CH₄⁹⁺ as a square pyramid: a two-sided bound from Temple's inequality, with the next level bounded by Sturmians

An electron moves around these fixed nuclei, with positions (x, y, z) in bohr:
  1: charge 6 at (0, 0, 0.002)
  2: charge 1 at (0.099, 0, −0.096)
  3: charge 1 at (0, 0.099, −0.096)
  4: charge 1 at (−0.099, 0, −0.096)
  5: charge 1 at (0, −0.099, −0.096)
E is the ground-state energy. In atomic units, without the constant repulsion between the nuclei, H = −∇²/2 + V, where V is the sum over the nuclei of −(charge)/(distance from the nucleus). Write Δ for ∇².
A variational calculation with many Gaussians gives E ≈ −39.307 (computed). It guides the search, but the proof does not rely on it. The task is to bound E from both sides, without a basis set. Proved bounds are rounded outwards at each step, and the window comes from the printed bounds.

Let E₁ be the next level among states that are even in x and y, as the lowest one is. On these states (H − E)(H − E₁) ≥ 0, as no level lies between. For a trial state with mean ⟨H⟩ < E₁ and variance σ² = ⟨H²⟩ − ⟨H⟩², that gives
  ⟨H⟩ − σ²/(E₁ − ⟨H⟩) ≤ E ≤ ⟨H⟩ (Temple's inequality).
E₁ may be replaced by a proved lower bound that is still above ⟨H⟩, but not by a variational estimate, which is too high. So first bound E₁ from below.

Let T = (k² − ∇²)/2. By the Birman–Schwinger principle, H has as many levels below −k²/2 as −kT⁻¹V has eigenvalues above k. For one nucleus of charge Z, that operator's eigenvalues are Z/n, and its eigenfunctions are the Sturmians of shell n, which are hydrogen-like orbitals that all have the exponent k. Keep the shells n ≤ N on each nucleus, and raise its other eigenvalues to Z/(N + 1). In the inner product ⟨f|T|g⟩, that gives
  −kT⁻¹V ≤ C + F,
where the number C is the sum of Z/(N + 1) over the nuclei, and F is the sum of Z(1/n − 1/(N + 1)) times the projection on each shell that is kept. F has finite rank, so its eigenvalues are those of a small matrix of the Sturmians' overlaps. These are polynomials times exponentials, such as (1 + kR) exp(−kR) for two 1s Sturmians a distance R apart. If C plus F's second largest eigenvalue on these states is at most k, then E₁ ≥ −k²/2. Each step tries one more shell on each group of nuclei, up to N = 3, and keeps the best if it gains enough. Here are the smallest such k, rounded up, as shells are added, where N is listed for the groups of nuclei {1} and {2, 3, 4, 5}:
  N | size of the matrix | C | k | F's two largest eigenvalues | −k²/2, rounded down
  1, 1 | 3 | 5.000 | 5.21 | 4.495, 0.201 | −14
One more step, not shown, raises the bound by less than 5% of its distance from the computed E, so it is not kept. At k = 5.21, the condition was verified in interval arithmetic, which proves E₁ ≥ −14.

Terms that are alike share a coefficient, and are written as sums:
  Σ is over all the nuclei
  Σ_A is over nucleus 1
  Σ_K is over the pairs (1, 2), (1, 3), (1, 4) and (1, 5), 0.14 apart
  Σ_L is over the pairs (2, 3), (2, 5), (3, 4) and (4, 5), 0.14 apart
  Σ_M is over the pairs (2, 4) and (3, 5), 0.20 apart
  Σ_T is over the triples (1, 2, 3), (1, 2, 5), (1, 3, 4) and (1, 4, 5)
Inside a sum, a, b and d are the electron's distances from the first, second and third nucleus. So |∇a| = 1 and Δa = 2/a, and c = ∇a·∇b is the cosine of the angle between the directions to the two nuclei. Also r² = x² + y² + z².

Now take ψ = P, with P a combination of Slater-like functions, so that Hψ = VP − ΔP/2. The variance is the mean square of Hψ/ψ − ⟨H⟩, the deviation of the local energy. The tables of regions show where that is large, but do not steer the search. Each round scans a fixed list of functions, with exponents and constants sized from the variational calculation, skipping any that are nearly combinations of those in use. Of the candidates that do not raise ⟨H⟩ too far, it keeps the one that gives the least σ². The others shown are sampled afterwards, favouring a low σ² or ⟨H⟩ but leaving out near-ties with the one kept. These rounds are only computed, and the last state is then treated rigorously.

Using the computed E, draw an exponent at random near 0.9√(−2E), and round it. Start with equal orbitals on all the nuclei, P = Σ(exp(−8.4a)).
Then ⟨H⟩ ≈ −36.6 and σ² ≈ 610. Temple's correction is about 610/23 ≈ 27.

Round 1. The variance comes from these regions:
  region | probability | share of σ² | mean deviation there
  within 0.05 of nucleus 1 | 2% | 23% | −80
  within 0.05 of nucleus 2, 3, 4 or 5 | 6% | 58% | 48
  in between | 85% | 19% | −2
  over 0.3 from every nucleus | 7% | under 0.5% | −1.2
Some of the candidates have these Laplacians:
  f = Σ_A(exp(−8.4a)), Δf = Σ_A((70.56 − 16.8/a) exp(−8.4a)).
  f = Σ_L(exp(−4.2a − 8.4b) + exp(−8.4a − 4.2b)), Δf = Σ_L((−8.4/a − 16.8/b + 17.64(5 + 4c)) exp(−4.2a − 8.4b) + (−16.8/a − 8.4/b + 17.64(5 + 4c)) exp(−8.4a − 4.2b)).
  f = Σ_K(exp(−6.72a − 1.68b)), Δf = Σ_K((−13.44/a − 3.36/b + 2.8224(17 + 8c)) exp(−6.72a − 1.68b)).
With the coefficients that minimize σ² for each of the 90 candidates, the results include:
  function | its coefficient | ⟨H⟩ | σ²
  Σ_T((a + b + d) exp(−2.8a − 2.8b − 2.8d)) | 2.7 | −34.92 | 358
  Σ_A(exp(−8.4a)) | 6.0 | −39.25 | 63.0
  Σ_L(exp(−4.2a − 8.4b) + exp(−8.4a − 4.2b)) | −0.49 | −36.83 | 227
  Σ_K(exp(−6.72a − 1.68b)) | 4.8 | −39.30 | 7.30
Keep Σ_K(exp(−6.72a − 1.68b)). Rounded, P = Σ(exp(−8.4a)) + 5 Σ_K(exp(−6.72a − 1.68b)).
Then ⟨H⟩ ≈ −39.29 and σ² ≈ 7.3. Temple's correction is about 7.3/25 ≈ 0.29.

Round 2. The variance comes from these regions:
  region | probability | share of σ² | mean deviation there
  within 0.05 of nucleus 1 | 4% | 54% | 7
  within 0.05 of nucleus 2, 3, 4 or 5 | 5% | 30% | 3
  in between | 84% | 15% | −0.5
  over 0.3 from every nucleus | 7% | 1% | 1.0
Some of the candidates have these Laplacians:
  f = Σ_M(exp(−7.5a − 7.5b)), Δf = Σ_M((−15/a − 15/b + 112.5(1 + c)) exp(−7.5a − 7.5b)).
  f = Σ_M(exp(−4.2a − 4.2b)), Δf = Σ_M((−8.4/a − 8.4/b + 35.28(1 + c)) exp(−4.2a − 4.2b)).
  f = Σ_L(exp(−6.72a − 1.68b) + exp(−1.68a − 6.72b)), Δf = Σ_L((−13.44/a − 3.36/b + 2.8224(17 + 8c)) exp(−6.72a − 1.68b) + (−3.36/a − 13.44/b + 2.8224(17 + 8c)) exp(−1.68a − 6.72b)).
  f = Σ_L(exp(−4.2a − 4.2b)), Δf = Σ_L((−8.4/a − 8.4/b + 35.28(1 + c)) exp(−4.2a − 4.2b)).
With the coefficients that minimize σ² for each of the 88 candidates, the results include:
  function | its coefficient | ⟨H⟩ | σ²
  Σ_T(exp(−2.8a − 2.8b − 2.8d)) | 5.1 | −39.300 | 1.42
  Σ_M(exp(−7.5a − 7.5b)) | no gain (meaning under about 1%)
  Σ_M(exp(−4.2a − 4.2b)) | 12 | −39.297 | 1.50
  Σ_L(exp(−6.72a − 1.68b) + exp(−1.68a − 6.72b)) | −1.2 | −39.299 | 1.09
  Σ_L(exp(−4.2a − 4.2b)) | −7.5 | −39.299 | 1.13
Keep Σ_L(exp(−6.72a − 1.68b) + exp(−1.68a − 6.72b)). Rounded, P = Σ(exp(−8.4a)) − 6 Σ_K(exp(−6.72a − 1.68b)) − 1.2 Σ_L(exp(−6.72a − 1.68b) + exp(−1.68a − 6.72b)).
Then ⟨H⟩ ≈ −39.299 and σ² ≈ 1.1. Temple's correction is about 1.1/25 ≈ 0.044.
One more round finds a smaller σ², but it is below the search's preset floor on σ², so that state is not kept, and the search stops.

For the last state kept, integration with interval arithmetic on boxes, with separate bounds at the nuclei and far away, gives −39.3027 ≤ ⟨H⟩ ≤ −39.2957 and σ² ≤ 1.10. Temple's correction is at most 1.10/25.2 ≤ 0.0437, which proves −39.3464 ≤ E ≤ −39.2957, a window of 0.051.